Ising model on the stuffed kagome lattice, with J₁, J₁′, J₂, J₂′ and J₃

The infinite stuffed kagome lattice consists of the integer points (x, y), of type A where x and y are both even and B elsewhere, with metric R² = x² + xy + y². Each site has a spin σ = ±1, and H = Σ J σᵢσⱼ, counting each pair once, with couplings labelled by symmetry class.

class | R² | example | pairs per site
1 | 1 | (0,0) to (1,0), A–B | 3/2
1′ | 1 | (1,0) to (0,1), B–B | 3/2
2 | 3 | (0,0) to (1,1), A–B | 3/2
2′ | 3 | (−1,0) to (0,1), B–B | 3/2
3 | 4 | (0,1) to (2,1), B–B, ends share no class-1 neighbours | 3/2

Bound the ground-state energy per site, E₀, for (J₁, J₁′, J₂, J₂′, J₃) = (4, −2, 3, 4, 4), (−12, 11, −4, −4, 5), (3, 1, 1, 1, 1), (−3, 1, −1, 1, 1) and (5, 2, 2, 1, 1).

With spatial averages C = ⟨σᵢσⱼ⟩, the energy per site is E = (3/2)J₁C₁ + (3/2)J₁′C₁′ + (3/2)J₂C₂ + (3/2)J₂′C₂′ + (3/2)J₃C₃. An inequality that holds in every state of a small cluster can be averaged over all the cluster's symmetry images. That makes it a linear constraint on these moments in any configuration, periodic or not. Below, a, b, c, … are the values on a cluster's sites, in order, and brackets give the classes of their pairs. Each step adds a constraint that the last optimum violates, and minimizes E again. The steps were picked from a wider search, with the final certificate known.

For (4, −2, 3, 4, 4), E = 6C₁ − 3C₁′ + (9/2)C₂ + 6C₂′ + 6C₃. Term by term, E ≥ −51/2 at the moments (C₁, C₁′, C₂, C₂′, C₃) = (−1, 1, −1, −1, −1).
On the right triangle a (0,0), b (−2,1), c (0,1) [ac in class 1; ab in 2; bc in 3], ⟨(a+b+c)²⟩ = 3 + 2C₁ + 2C₂ + 2C₃ ≥ 1, as the sum is odd, so L₁ = 1 + C₁ + C₂ + C₃ ≥ 0. It was −2 at the last optimum; now linear programming gives E ≥ −33/2 at (−1, 1, 1, −1, −1).
On the equilateral triangle a (1,−1), b (−1,0), c (0,1) [all pairs in class 2′], (a+b+c)² ≥ 1 gives L₂ = 1 + 3C₂′ ≥ 0. It was −2; now E ≥ −25/2 at (−1, 1, 1, −1/3, −1).
On (0,1), (1,1), (2,1) [ab, bc in 1′; ac in 3], (a−b+c)² ≥ 1 gives L₃ = 1 − 2C₁′ + C₃ ≥ 0. It was −2; now E ≥ −19/2 at (−1, 1, −1, −1/3, 1).
On (−1,0), (0,0), (0,1) [ab, bc in 1; ac in 2′], (a+b+c)² ≥ 1 gives L₄ = 1 + 2C₁ + C₂′ ≥ 0. It was −4/3; now E ≥ −17/2 at (−1/3, 2/3, −1, −1/3, 1/3).
The certificate is E + 17/2 = (9/2)L₁ + (7/4)L₂ + (3/2)L₃ + (3/4)L₄, in which no term is negative. From above, a search of periodic cells suggests σ = −1 only at (0,0), (2,0), (3,0), (0,1), (0,2), (1,3), with periods (2,2), (−2,4) (12-site √3×√3 cell). Per cell 12 of 18, 6 of 18, 12 of 18, 12 of 18 and 12 of 18 pairs are antiparallel, and the moments are (−1/3, 1/3, −1/3, −1/3, −1/3), so E₀ = −17/2.
Relative to the ordering energy (a uniformly random configuration’s energy minus this one’s), 17/2, the gap went 200%, 94%, 47%, 12%, 0, and dropping one constraint reopens it to 71% (L₁), 41% (L₂), 35% (L₃) or 12% (L₄). The simpler choice of σ = −1 only at (0,0), (1,0), (0,2), with periods (2,0), (−2,4) (8-site cell) has moments (−2/3, 1/3, −2/3, 1/3, 1/3), so the certificate's nonzero terms are L₂ = 2 and L₃ = 2/3, and it lies (7/4)·2 + (3/2)·(2/3) = 9/2 above the lower bound.

For (−12, 11, −4, −4, 5), E = −18C₁ + (33/2)C₁′ − 6C₂ − 6C₂′ + (15/2)C₃. With L₁ to L₄, E ≥ −54 at (1, −1, 1, 1, −1).
On (0,0), (1,0), (0,1) [ab, ac in 1; bc in 1′], (b+c−a)² ≥ 1 gives L₅ = 1 − 2C₁ + C₁′ ≥ 0. It was −2; now E ≥ −36 at (0, −1, 1, 1, −1).
On the sites of L₁, (b+c−a)² ≥ 1 gives L₆ = 1 − C₁ − C₂ + C₃ ≥ 0. It was −1; now E ≥ −30 at (0, −1, 0, 1, −1).
On (1,0), (0,1), (1,1) [all pairs in class 1′], (a+b+c)² ≥ 1 gives L₇ = 1 + 3C₁′ ≥ 0. It was −2; now E ≥ −23 at (1/3, −1/3, −1/3, 1, −1).
On (1,0), (0,1), (2,1) [ab in 1′; ac in 2′; bc in 3], (b+c−a)² ≥ 1 gives L₈ = 1 − C₁′ − C₂′ + C₃ ≥ 0. It was −2/3; now E ≥ −22 at (1/3, −1/3, 1/3, 1, −1/3).
The certificate is E + 22 = 6L₅ + 6L₆ + 4L₇ + (3/2)L₈ + (9/2)(1 − C₂′). Take σ = −1 only at (0,1), (3,1), (1,2), with periods (2,2), (−2,4) (12-site √3×√3 cell). Per cell 6 of 18, 12 of 18, 6 of 18, 0 of 18 and 12 of 18 pairs are antiparallel, which matches the optimum, so E₀ = −22.
Relative to the ordering energy, 22, the gap went 145%, 64%, 36%, 4.5%, 0, and dropping one constraint reopens it to 36% (L₅), 23% (L₆), 36% (L₇) or 4.5% (L₈). For general couplings the multipliers are (3J₂ − 3J₁)/4 on L₅, −3J₂/2 on L₆, (J₁ + 2J₁′ + J₂ + 2J₃)/4 on L₇, (3J₂ + 3J₃)/2 on L₈ and (−3J₂ − 3J₂′ − 3J₃)/2 on (1 − C₂′). Varying J₂ alone, the proof holds for −5 ≤ J₂ ≤ −1.

For (3, 1, 1, 1, 1), E = (9/2)C₁ + (3/2)C₁′ + (3/2)C₂ + (3/2)C₂′ + (3/2)C₃. With L₁ to L₈, E ≥ −7/2 at (−1, −1/3, −1, 1, 1).
On the sites of L₅, (a+b+c)² ≥ 1 gives L₉ = 1 + 2C₁ + C₁′ ≥ 0. It was −4/3, but (−1/3, −1/3, −1, −1/3, 1/3) still reaches −7/2.
On a (1,0), b (2,0), c (0,1), d (2,1), e (1,2) [ab, bd in 1; ac, de in 1′; bc, be in 2; ad, ce in 2′; ae, cd in 3], ⟨(a+b+c+d+e)²⟩ = 5 + 4C₁ + 4C₁′ + 4C₂ + 4C₂′ + 4C₃ ≥ 1, so L₁₀ = 1 + C₁ + C₁′ + C₂ + C₂′ + C₃ ≥ 0. It was −2/3; now E ≥ −3 at (−1/2, 0, −1, 0, 1/2).
The certificate is E + 3 = (3/4)L₁ + (3/4)L₄ + (3/4)L₉ + (3/4)L₁₀. Take σ = +1 only at (0,0), (1,1), (2,1), (1,2), (3,2), (2,3), (3,3), with periods (4,0), (0,4) (16-site 2×2 cell). Per cell 18 of 24, 12 of 24, 6 of 24, 12 of 24 and 24 of 24 pairs are antiparallel, and the moments are (−1/2, 0, 1/2, 0, −1), so E₀ = −3.
Relative to the ordering energy, 3, the gap went 17%, 17%, 0, and dropping one constraint reopens it to 21% (L₁), 17% (L₄), 17% (L₉) or 17% (L₁₀). The simpler choice of σ = −1 only at (0,0), (2,0), (3,0), (0,1), (0,2), (1,3), with periods (2,2), (−2,4) (12-site √3×√3 cell) has moments (−1/3, 1/3, −1/3, −1/3, −1/3), so the certificate's nonzero term is L₉ = 2/3, and it lies (3/4)·(2/3) = 1/2 above the lower bound.

For (−3, 1, −1, 1, 1), E = −(9/2)C₁ + (3/2)C₁′ − (3/2)C₂ + (3/2)C₂′ + (3/2)C₃. With L₁ to L₁₀, E ≥ −7/2 at (1, 1, 1, −1/3, 1).
On the sites of L₄, (a−b+c)² ≥ 1 gives L₁₁ = 1 − 2C₁ + C₂′ ≥ 0. It was −4/3, but (1/3, −1/3, 1, −1/3, 1/3) still reaches −7/2.
On the sites of L₁₀, ⟨(a−b+c+d+e)²⟩ = 5 − 4C₁ + 4C₁′ − 4C₂ + 4C₂′ + 4C₃ ≥ 1, so L₁₂ = 1 − C₁ + C₁′ − C₂ + C₂′ + C₃ ≥ 0. It was −2/3; now E ≥ −3 at (1/2, 0, 1, 0, 1/2).
The certificate is E + 3 = (3/4)L₅ + (3/4)L₆ + (3/4)L₁₁ + (3/4)L₁₂. Take σ = −1 only at (0,0), (1,0), (3,0), (0,1), (3,1), (0,3), (1,3), with periods (4,0), (0,4) (16-site 2×2 cell). Per cell 6 of 24, 12 of 24, 18 of 24, 12 of 24 and 24 of 24 pairs are antiparallel, and the moments are (1/2, 0, −1/2, 0, −1), so E₀ = −3.
Relative to the ordering energy, 3, the gap went 17%, 17%, 0, and dropping one constraint reopens it to 17% (L₅), 21% (L₆), 17% (L₁₁) or 17% (L₁₂). The simpler choice of σ = −1 only at (0,0), (1,0), (1,1), (1,3), with periods (2,0), (−2,4) (8-site cell) has moments (1/3, −1/3, −1/3, −1/3, 1/3), so the certificate's nonzero terms are L₆ = 4/3 and L₁₂ = 2/3, and it lies (3/4)·(4/3) + (3/4)·(2/3) = 3/2 above the lower bound.

For (5, 2, 2, 1, 1), E = (15/2)C₁ + 3C₁′ + 3C₂ + (3/2)C₂′ + (3/2)C₃. With L₁ to L₁₂, E ≥ −6 at (−1/2, 0, −1, 0, 1/2).
On (0,0), (1,0), (1,1) [ab in 1; bc in 1′; ac in 2], (a+b+c)² ≥ 1 gives L₁₃ = 1 + C₁ + C₁′ + C₂ ≥ 0. It was −1/2; now E ≥ −21/4 at (−1/2, 0, −1/2, 0, 0).
On a (1,0), b (2,0), c (0,1), d (1,1), e (2,1), f (1,2) [ab, bd, be in 1; ac, ad, cd, de, df, ef in 1′; bc, bf in 2; ae, cf in 2′; af, ce in 3], ⟨(a+2b+c+d+e+f)²⟩ = 9 + 12C₁ + 12C₁′ + 8C₂ + 4C₂′ + 4C₃ ≥ 1, so L₁₄ = 2 + 3C₁ + 3C₁′ + 2C₂ + C₂′ + C₃ ≥ 0. It was −1/2; now E ≥ −51/10 at (−3/5, 1/5, −3/5, 1/5, 1/5).
On a cluster of 15 sites, optimized weights (not listed), checked on all 2¹⁵ states, give L₁₅ = 79 + 97C₁ + 69C₁′ + 82C₂ + 34C₂′ + 27C₃ ≥ 0. It was −12/5; now E ≥ −91/18 at (−17/27, 7/27, −17/27, 7/27, 7/27).
The certificate is E + 91/18 = L₁ + (47/54)L₄ + (67/54)L₉ + (13/27)L₁₃ + (1/54)L₁₅. Take σ = −1 only at (0,0), (2,0), (4,0), (0,1), (3,1), (0,2), (2,2), (4,2), (−1,4), (0,4), (1,4), (2,4), (3,4), (4,4), with periods (6,0), (0,6) (36-site 3×3 cell). Per cell 44 of 54, 20 of 54, 44 of 54, 20 of 54 and 20 of 54 pairs are antiparallel, which matches the optimum, so E₀ = −91/18.
Relative to the ordering energy, 91/18, the gap went 19%, 3.8%, 0.88%, 0, and dropping one constraint reopens it to 8.8% (L₁), 17% (L₄), 19% (L₉), 2.1% (L₁₃) or 0.88% (L₁₅). The simpler choice of σ = −1 only at (0,0), (1,0), (0,2), with periods (2,0), (−2,4) (8-site cell) has moments (−2/3, 1/3, −2/3, 1/3, 1/3), so the certificate's nonzero term is L₁₅ = 3, and it lies (1/54)·3 = 1/18 above the lower bound.

The searches whose results were kept took 0.8 s.